A one-dimensional mixture of two Bose gases and two Fermi gases with contact repulsion

Spinless particles fill an infinite line, with ħ = 1, total density 1 and pair potentials λc δ(x − x′). We bound the ground-state energy per particle, E, at λ = 0.05, 0.1, 0.5 and 2.

Species | Density | Mass | c with A | c with B | c with C | c with D
A (boson) | 0.1 | 1 | 2 | 1 | 2 | 2
B (boson) | 0.1 | 1 | 1 | 2 | 2 | 1
C (fermion) | 0.6 | 4 | 2 | 2 | – | 2
D (fermion) | 0.2 | 1 | 2 | 1 | 2 | –

Bounds on E and e(γ) are rounded outwards (lower ones down, upper ones up). Gaps come from the printed numbers.

A Lieb–Liniger gas of density n, inverse mass μ and coupling g has the energy density μn³e(γ)/2, with γ = g/(μn). Here e rises from γ at weak coupling to π²/3, and is enclosed from its integral equation, at the unrounded γ. The lowest state of any symmetry is bosonic, so this is a lower bound for any set of species that share μ and g. Split H into such pieces, where the μ's of those that hold a species add to at most its 1/mass, and the g's of those that hold a pair to at most its λc. The pieces' energies add to a lower bound. Like fermions never meet, so their coupling counts as ∞.

λ | Piece | n | μ | g | γ | e(γ) ≥ | Energy
0.05 | ABCD | 1 | 0.013 | 0.05 | 3.85 | 1.552 | 0.01009
0.05 | ACD | 0.9 | 0.01 | 0.05 | 5.56 | 1.855 | 0.00676
0.05 | BC | 0.7 | 0.0045 | 0.05 | 15.9 | 2.604 | 0.00201
0.05 | C | 0.6 | 0.2225 | ∞ | ∞ | 3.289 | 0.07903
0.05 | D | 0.2 | 0.977 | ∞ | ∞ | 3.289 | 0.01285
So E ≥ 0.1107.
0.1 | ABCD | 1 | 0.027 | 0.1 | 3.70 | 1.521 | 0.02053
0.1 | ACD | 0.9 | 0.021 | 0.1 | 5.29 | 1.815 | 0.01389
0.1 | BC | 0.7 | 0.009 | 0.1 | 15.9 | 2.604 | 0.00402
0.1 | C | 0.6 | 0.193 | ∞ | ∞ | 3.289 | 0.06856
0.1 | D | 0.2 | 0.952 | ∞ | ∞ | 3.289 | 0.01252
So E ≥ 0.1195.
0.5 | ABCD | 1 | 0.12 | 0.5 | 4.17 | 1.618 | 0.0971
0.5 | ACD | 0.9 | 0.092 | 0.5 | 6.04 | 1.923 | 0.0645
0.5 | BC | 0.7 | 0.0367 | 0.5 | 19.5 | 2.710 | 0.0171
0.5 | C | 0.6 | 0.0013 | ∞ | ∞ | 3.289 | 0.0005
0.5 | D | 0.2 | 0.788 | ∞ | ∞ | 3.289 | 0.0104
So E ≥ 0.189.
2 | ABCD | 1 | 0.18 | 2 | 11.1 | 2.383 | 0.2145
2 | ACD | 0.9 | 0.07 | 1.6 | 25.4 | 2.829 | 0.0722
2 | AD | 0.3 | 0.28 | 0.4 | 4.76 | 1.728 | 0.0065
2 | B | 0.1 | 0.82 | 2 | 24.4 | 2.813 | 0.0012
2 | D | 0.2 | 0.47 | ∞ | ∞ | 3.289 | 0.0062
So E ≥ 0.300. Unused coupling: AC 0.4, BC 2, CD 0.4.

From above, a group of species shares one Lieb–Liniger wavefunction, with μ averaged over its particles and g over its pairs. Groups that overlap are independent, and add the mean field λc n n′ for each two of their species. Separate domains divide the line; n is then the density inside one, and its energy is weighted by its share.

λ | Group | Domain (share) | n | μ | g | γ | e(γ) ≤ | Energy
0.05 | A | 1 (1) | 0.1 | 1 | 0.1 | 1.00 | 0.6393 | 0.00032
0.05 | B | 1 (1) | 0.1 | 1 | 0.1 | 1.00 | 0.6393 | 0.00032
0.05 | C | 1 (1) | 0.6 | 0.25 | ∞ | ∞ | 3.290 | 0.08883
0.05 | D | 1 (1) | 0.2 | 1 | ∞ | ∞ | 3.290 | 0.01316
Mean field adds 0.02750, so E ≤ 0.1302.
0.1 | AB | 1 (1) | 0.2 | 1 | 0.15 | 0.750 | 0.5103 | 0.00204
0.1 | C | 1 (1) | 0.6 | 0.25 | ∞ | ∞ | 3.290 | 0.08883
0.1 | D | 1 (1) | 0.2 | 1 | ∞ | ∞ | 3.290 | 0.01316
Mean field adds 0.05400, so E ≤ 0.1581.
0.5 | A | 1 (0.16) | 0.625 | 1 | 1 | 1.60 | 0.9024 | 0.0176
0.5 | B | 1 (0.16) | 0.625 | 1 | 1 | 1.60 | 0.9024 | 0.0176
0.5 | C | 2 (0.84) | 5/7 | 0.25 | ∞ | ∞ | 3.290 | 0.1259
0.5 | D | 2 (0.84) | 5/21 | 1 | ∞ | ∞ | 3.290 | 0.0187
Mean field adds 0.1741, so E ≤ 0.354.
2 | A | 1 (0.11) | 10/11 | 1 | 4 | 4.40 | 1.664 | 0.0688
2 | B | 2 (0.34) | 5/17 | 1 | 4 | 13.6 | 2.514 | 0.0109
2 | D | 2 (0.34) | 10/17 | 1 | ∞ | ∞ | 3.290 | 0.1138
2 | C | 3 (0.55) | 12/11 | 0.25 | ∞ | ∞ | 3.290 | 0.2937
Mean field adds 0.1176, so E ≤ 0.605.

Method | λ = 0.05 | λ = 0.1 | λ = 0.5 | λ = 2
E ≥, pieces of one species (0.03 s per λ) | 0.1026 | 0.1030 | 0.104 | 0.104
E ≥, pieces of up to two species (0.09 s) | 0.1064 | 0.1109 | 0.146 | 0.207
E ≥, pieces of up to three species (0.1 s) | 0.1096 | 0.1173 | 0.178 | 0.277
E ≥, pieces of up to four species (0.2 s) | 0.1107 | 0.1195 | 0.189 | 0.300
E ≤, all independent | 0.1302 | 0.1581 | 0.380 | 1.205
E ≤, one group | 0.9048 | 0.9048 | 0.905 | 0.905
E ≤, all apart | 0.3906 | 0.4194 | 0.528 | 0.655
E ≤, best grouping | 0.1302 | 0.1581 | 0.354 | 0.605
best gap/upper bound | 15% | 24% | 47% | 50%